Order of two Bloch levels at M in a hexagonal lattice with space group P6cc

A particle in the infinite continuum has H = −∇² + V, with

V = 0.6 C₁ + 0.5 C₂ − 0.3 C₃
C₁ = cos x + cos y + cos(x − y)
C₂ = sin 2z
C₃ = [cos(3x − 2y) − cos(3x − y) − cos(2x − 3y) + cos(2x + y) + cos(x − 3y) − cos(x + 2y)] cos z

The coordinates are the phases bᵢ·r of the cell's reciprocal basis, so ∇² = ∂x² + ∂x∂y + ∂y² + 1.5∂z², with energies in units of ħ²b₁²/2m. Reciprocal vectors G = (h, j, l) have integer entries, and |G|² = h² + hj + j² + 1.5l².

At Bloch vector k = (1/2, 0, 0), sector A is even under (x, y, z) → (x, x − y, z + π), and odd under (−x, −x + y, z + π). Sector B is even under (−x, −x + y, z + π) and (x, x − y, z + π). Bound their lowest levels, E_A and E_B, and Δ = E_B − E_A.

Bounds are rounded outwards (lower ones down, upper ones up), and each term in a sum's upper bound is rounded up. Percentages, and bounds on Δ for this V, come from the printed numbers.

Term by term V ≥ −(0.6×3 + 0.5×1 + 0.3×6) = −4.1, and subdividing the cell proves V ≥ v = −1.88.

Sector A has symmetrized waves of kinetic energy 0.25, 1.75, 2.25, …, of which ten are needed.

function | kinetic energy t | mean square
f₁ = sin(x/2) | 0.25 | 1/2
f₂ = sin(3x/2 − y) + sin(x/2 + y) | 1.75 | 1
f₃ = sin(3x/2) | 2.25 | 1/2
f₄ = sin(5x/2 − y) cos z − sin(3x/2 + y) cos z | 6.25 | 1/2
f₅ = sin(x/2) sin 2z | 6.25 | 1/4
f₆ = sin(5x/2 − 2y) cos z − sin(x/2 + 2y) cos z | 6.75 | 1/2
f₇ = sin(3x/2 − 3y) cos z | 8.25 | 1/4
f₈ = sin(5x/2 − 3y) cos z + sin(x/2 − 3y) cos z | 9.25 | 1/2
f₉ = sin(7x/2 − 2y) cos z − sin(3x/2 + 2y) cos z | 10.75 | 1/2
f₁₀ = sin(7x/2 − y) cos z − sin(5x/2 + y) cos z | 11.25 | 1/2

C₁f₁ = −(1/2) f₁ + (1/2) f₂ + (1/2) f₃
C₂f₁ = f₅
C₃f₁ = (1/2) f₄ − (1/2) f₆ + f₇ − (1/2) f₈ + (1/2) f₉ − (1/2) f₁₀
Vf₁ = −0.3 f₁ + 0.3 f₂ + 0.3 f₃ − 0.15 f₄ + 0.5 f₅ + 0.15 f₆ − 0.3 f₇ + 0.15 f₈ − 0.15 f₉ + 0.15 f₁₀

So f₁ has energy θ = 0.25 − 0.3 = −0.05, and squared couplings (after normalization) w₂ = 0.3²×2 = 0.18, w₃ = 0.3² = 0.09, w₄ = 0.15² = 0.0225, w₅ = 0.5²/2 = 0.125, w₆ = 0.15² = 0.0225, w₇ = 0.3²/2 = 0.045, w₈ = 0.15² = 0.0225, w₉ = 0.15² = 0.0225 and w₁₀ = 0.15² = 0.0225. Orthogonal to f₁, H ≥ t + v ≥ 1.75 − 1.88 = −0.13. By the Schur complement, any E below −0.13 with Σ w/(t + v − E) ≤ θ − E is a lower bound. At E = −0.59 the sum is 0.18/0.46 + 0.09/0.96 + 0.1475/4.96 + 0.0225/5.46 + 0.045/6.96 + 0.0225/7.96 + 0.0225/9.46 + 0.0225/9.96 ≤ 0.392 + 0.094 + 0.030 + 0.005 + 0.007 + 0.003 + 0.003 + 0.003 = 0.537, and θ − E = 0.54, so E_A ≥ −0.59. Temple's inequality gives nothing from f₁, since −0.13, the bound on the sector's second level, doesn't exceed θ. V averages 0 in f₂, so f₁ + u f₂ has energy (−0.05 + 1.2 u + 3.5 u²)/(1 + 2 u²), and u = −0.16 gives E_A ≤ −0.14.

Sector B starts at t = 0.25, 0.75, 1.75, …, of which ten are needed.

function | t | mean square
g₁ = cos(x/2) | 0.25 | 1/2
g₂ = cos(x/2 − y) | 0.75 | 1/2
g₃ = cos(3x/2 − y) + cos(x/2 + y) | 1.75 | 1
g₄ = cos(3x/2) | 2.25 | 1/2
g₅ = cos(5x/2 − y) cos z − cos(3x/2 + y) cos z | 6.25 | 1/2
g₆ = cos(x/2) sin 2z | 6.25 | 1/4
g₇ = cos(5x/2 − 2y) cos z − cos(x/2 + 2y) cos z | 6.75 | 1/2
g₈ = cos(5x/2 − 3y) cos z − cos(x/2 − 3y) cos z | 9.25 | 1/2
g₉ = cos(7x/2 − 2y) cos z − cos(3x/2 + 2y) cos z | 10.75 | 1/2
g₁₀ = cos(7x/2 − y) cos z − cos(5x/2 + y) cos z | 11.25 | 1/2

C₁g₁ = (1/2) g₁ + g₂ + (1/2) g₃ + (1/2) g₄
C₂g₁ = g₆
C₃g₁ = −(1/2) g₅ + (1/2) g₇ − (1/2) g₈ + (1/2) g₉ − (1/2) g₁₀
Vg₁ = 0.3 g₁ + 0.6 g₂ + 0.3 g₃ + 0.3 g₄ + 0.15 g₅ + 0.5 g₆ − 0.15 g₇ + 0.15 g₈ − 0.15 g₉ + 0.15 g₁₀

Here θ = 0.25 + 0.3 = 0.55, and w₂ = 0.6² = 0.36, w₃ = 0.3²×2 = 0.18, w₄ = 0.3² = 0.09, w₅ = 0.15² = 0.0225, w₆ = 0.5²/2 = 0.125, w₇ = 0.15² = 0.0225, w₈ = 0.15² = 0.0225, w₉ = 0.15² = 0.0225 and w₁₀ = 0.15² = 0.0225. E must stay below 0.75 − 1.88 = −1.13. At E = −1.35 the sum is 0.36/0.22 + 0.18/1.22 + 0.09/1.72 + 0.1475/5.72 + 0.0225/6.22 + 0.0225/8.72 + 0.0225/10.22 + 0.0225/10.72 ≤ 1.637 + 0.148 + 0.053 + 0.026 + 0.004 + 0.003 + 0.003 + 0.003 = 1.877, and θ − E = 1.9, so E_B ≥ −1.35. Temple fails, as −1.13 ≤ θ. V averages 0 in g₂, so g₁ + u g₂ has energy (0.55 + 1.2 u + 0.75 u²)/(1 + u²), and u = −0.85 gives E_B ≤ 0.05.

So far −1.21 ≤ Δ ≤ 0.64, which leaves the order open. Now let P project on a sector's n functions of least kinetic energy, listed above or not. Ritz's upper bound ignores the rest. Schur's lower bound keeps the couplings to them, but lowers V to −1.88 among them. Aronszajn's lowers W = V + 1.88 ≥ 0 to WP(PWP)⁻¹PW, and also bounds the second level, which Temple's inequality needs.

sector | n | Ritz (upper) | Schur | Aronszajn | Temple | (upper − best lower)/splitting | time
A | 1 | −0.05 | −0.59 | −0.51 | −2.81 | 285% | 5 ms
A | 5 | −0.162 | −0.220 | −0.217 | −0.390 | 34% | 6 ms
A | 11 | −0.165 | −0.216 | −0.215 | −0.345 | 31% | 7 ms
A | 26 | −0.1981 | −0.2066 | −0.2064 | −0.2444 | 5.1% | 11 ms
A | 59 | −0.20505 | −0.20526 | −0.20526 | −0.20716 | 0.13% | 31 ms
A | 133 | −0.2052315 | −0.2052368 | −0.2052368 | −0.2053222 | 0.0033% | 85 ms
A | 220 | −0.20523628 | −0.20523652 | −0.20523652 | −0.20524139 | 0.00015% | 0.2 s
B | 1 | 0.55 | −1.35 | −1.18 | no bound | 1072% | 5 ms
B | 3 | 0.04 | −0.17 | −0.14 | −1.03 | 111% | 5 ms
B | 7 | −0.003 | −0.056 | −0.054 | −0.366 | 32% | 5 ms
B | 16 | −0.022 | −0.050 | −0.049 | −0.240 | 17% | 9 ms
B | 37 | −0.0412 | −0.0443 | −0.0442 | −0.0797 | 1.9% | 15 ms
B | 82 | −0.043742 | −0.043805 | −0.043804 | −0.045283 | 0.038% | 41 ms
B | 183 | −0.0437986 | −0.0438000 | −0.0438000 | −0.0438476 | 0.00087% | 0.2 s

Hence 0.16143628 ≤ Δ ≤ 0.16143792, and A is lower. Among all the levels at this k (uncertified), E_A is band 1 and E_B is band 2.

First-order perturbation theory gives Δ = 0.6. Second order gives −0.05 − 0.18/1.5 − 0.09/2 − 0.1475/6 − 0.0225/6.5 − 0.045/8 − 0.0225/9 − 0.0225/10.5 − 0.0225/11 ≈ −0.255 for A, which is provably too low, by about 31% of |Δ|. For B it gives 0.55 − 0.36/0.5 − 0.18/1.5 − 0.09/2 − 0.1475/6 − 0.0225/6.5 − 0.0225/9 − 0.0225/10.5 − 0.0225/11 ≈ −0.370, which is provably too low, by about 202% of |Δ|.

With λV in place of V, the two unrounded second-order sums predict Δ ≈ 0.6 λ − 0.7144 λ².

λ | predicted | certified Δ
−1 | −1.31 | [−0.888, −0.887]
0.25 | 0.105 | [0.105, 0.106]
0.5 | 0.121 | [0.146, 0.147]
1 | −0.114 | [0.161, 0.162]
2 | −1.66 | [0.148, 0.149]
4 | −9.03 | [0.117, 0.118]